²¹N in the p1/2–s1/2–d5/2 shell model with a Gaussian force, spin 1/2

²¹N is modelled as one proton and eight neutrons outside an inert ¹²C core, in the finite basis of the orbits 0p1/2, 1s1/2 and 0d5/2 at ε = 0, 3.1 and 3.9 MeV. They interact only through the force v exp(−r₁₂²/b²), for oscillator orbitals of length b, with v = −30, −30, 6 and 6 MeV in triplet-even, singlet-even, triplet-odd and singlet-odd states. Bound E, the lowest of the 15 levels with spin I = 1/2 and either parity.

Bounds are rounded outwards (lower ones down, upper ones up). Gaps come from the printed numbers, and each set of other percentages is rounded to sum to 100%, counting any unlisted rest.

Diagonal elements of the interaction V, in MeV:
p1/2–p1/2, J = 0, 1: −1.45, −2.48
p1/2–s1/2, J = 0, 1: −2.89, −1.78 (T = 0) and 0.42, −0.68 (T = 1)
p1/2–d5/2, J = 2, 3: −2.47, −2.10 (T = 0) and 0.25, −1.35 (T = 1)
s1/2–s1/2, J = 0, 1: −2.44, −2.44
s1/2–d5/2, J = 2, 3: −0.76, −2.32 (T = 0) and −1.28, 0.28 (T = 1)
d5/2–d5/2, J = 0…5: −2.31, −1.21, −0.68, −1.12, −0.30, −2.35
Between J = 0 pairs in p1/2, s1/2, d5/2, V ≈ [−1.45, −0.39, −1.75; −0.39, −2.44, −0.80; −1.75, −0.80, −2.31].

Average over all determinants of protons (p1/2)¹, neutrons (p1/2)² (s1/2)² (d5/2)⁴. Pair counts times means of the unrounded V, isospin 0 then 1, are 1.5·(−2.480) + 1.5·(−1.454) for p1/2–p1/2, 1·(−2.060) + 5·(−0.406) for p1/2–s1/2, 2·(−2.252) + 10·(−0.684) for p1/2–d5/2, 1·(−2.441) for s1/2–s1/2, 8·(−0.371) for s1/2–d5/2 and 6·(−0.561) for d5/2–d5/2. With Σε = 21.8, this centroid, taken without regard to spin, is −8.31.

H is the sum over 36 pairs of V + (ε₁ + ε₂)/8, whose lowest eigenvalues, with their (J, T), are at least −3.532 (0⁺, 1), −2.965 (1⁺, 0), −2.500 (0⁻, 0) and −1.985 (2⁻, 0). So E ≥ 36·(−3.532) ≥ −127.16. By Sasaki's bound one pair state holds at most (9 − 1)/2 = 4 pairs, so filling the multiplets gives E ≥ 12·(−3.532) + 12·(−2.965) + 4·(−2.500) + 8·(−1.985) ≥ −103.85.

Minimizing ⟨H⟩ over two-body density matrices that obey necessary conditions gives a lower bound. Coupled to good angular momentum, the matrix has 30 entries, with ⟨I²⟩ = 3/4 and ⟨T²⟩ ≥ 63/4. D, Q and G require ⟨O†O⟩ ≥ 0 for O = aa, a†a† and a†a, and T1 and T2 require ⟨O†O + OO†⟩ ≥ 0 for a†a†a† and a†a†a, in blocks labelled by the rank, parity and isospin of O. Where a row's optimum clearly violates a block not yet imposed, one is named. The last row gives up isospin averaging, to fix exactly Z = 1 valence proton.
conditions | blocks, largest size | E ≥ | gap | violated eigenvalue | time
D | 16, 3 | −93.5668 | 3523% | G(1⁺, 0): −6.6 | 20 ms
DQ | 32, 3 | −73.6953 | 2678% | G(1⁺, 0): −3.5 | 30 ms
DG | 36, 3 | −13.7140 | 130% | Q(1⁻, 0): −0.092 | 50 ms
DQG | 52, 3 | −13.5717 | 124% | T2(1/2⁺, 1/2): −0.21 | 50 ms
+T1 | 75, 8 | −12.9932 | 99% | T2(3/2⁻, 1/2): −0.070 | 90 ms
+T2 | 102, 24 | −12.4490 | 76% | – | 0.2 s
+sharp Z | 110, 48 | −10.6638 | 0.017% | – | 1 s
From above, diagonalization in the better parity sector (33 states, 20 ms) gives −10.6634. So −10.6638 ≤ E ≤ −10.6634 MeV, with the lower bound from the +sharp Z row, whose own certificate isn't printed. Gaps to that upper bound are shares of 2.3534 MeV, the trial state's gain below the centroid.

In the trial state, the DQG certificate's squares make up its gap of 2.9083 MeV (G 84%, D 14%, Q 2%). Of its 20 G blocks, these matter most. Listed, from unrounded values, are the lowest eigenvalue at the DQ optimum, the MeV lost if the block is dropped, its squares' value in the trial state, and the main transitions in its leading square.
block | eigenvalue | loss | value | transitions
(1⁺, 0) | −3.50 | 8.1 | 0.73 | 46% d5/2→d5/2, 36% s1/2→s1/2, 18% p1/2→p1/2
(3⁺, 0) | −1.53 | 4.9 | 0.01 | 49% d5/2→d5/2, 36% d5/2→s1/2, 15% s1/2→d5/2
(2⁻, 0) | −1.54 | 2.9 | 0.16 | 96% d5/2→p1/2
(3⁻, 0) | −1.49 | 1.7 | 0.55 | 74% d5/2→p1/2, 26% p1/2→d5/2
(0⁻, 0) | −3.41 | 0.72 | 0.05 | 98% s1/2→p1/2
(1⁻, 0) | −3.41 | 0.54 | 0.14 | 80% s1/2→p1/2, 20% p1/2→s1/2
(1⁺, 1) | −0.83 | 0.038 | 0.80 | 90% p1/2→p1/2, 9% d5/2→d5/2
(2⁺, 0) | −1.53 | 0.030 | 0.004 | 64% d5/2→s1/2, 36% s1/2→d5/2

The orbits' occupations (uncertified), and the number of pairs in the fullest J = 0 isotriplet:
optimum | p1/2 | s1/2 | d5/2 | pairs
DQ | 2.00 | 2.00 | 5.00 | 21.57
DQG | 2.72 | 1.75 | 4.53 | 2.37
+T1 | 2.83 | 1.75 | 4.42 | 2.24
+T2 | 2.90 | 1.80 | 4.31 | 2.15
diagonalization | 2.95 | 1.82 | 4.23 | 1.61

The lowest level of each of these spins, with the same H, has these two lower bounds and upper bound:
I | DQG | +T2, proton number fixed exactly | E ≤
1/2 | −13.58 | −10.67 | −10.66
3/2 | −13.46 | −10.42 | −8.59
5/2 | −13.24 | −10.01 | −9.05
7/2 | −12.89 | −9.40 | −7.72
9/2 | −12.37 | −8.49 | −8.47
11/2 | −11.72 | −5.56 | −2.01
13/2 | −10.93 | −1.89 | −1.88
Above the I = 1/2 level, I = 5/2 lies at 0.65 to 1.62, I = 3/2 lies at 0.24 to 2.08 and I = 9/2 lies at 2.17 to 2.20 MeV, and I = 7/2, 11/2 and 13/2 lie above it too.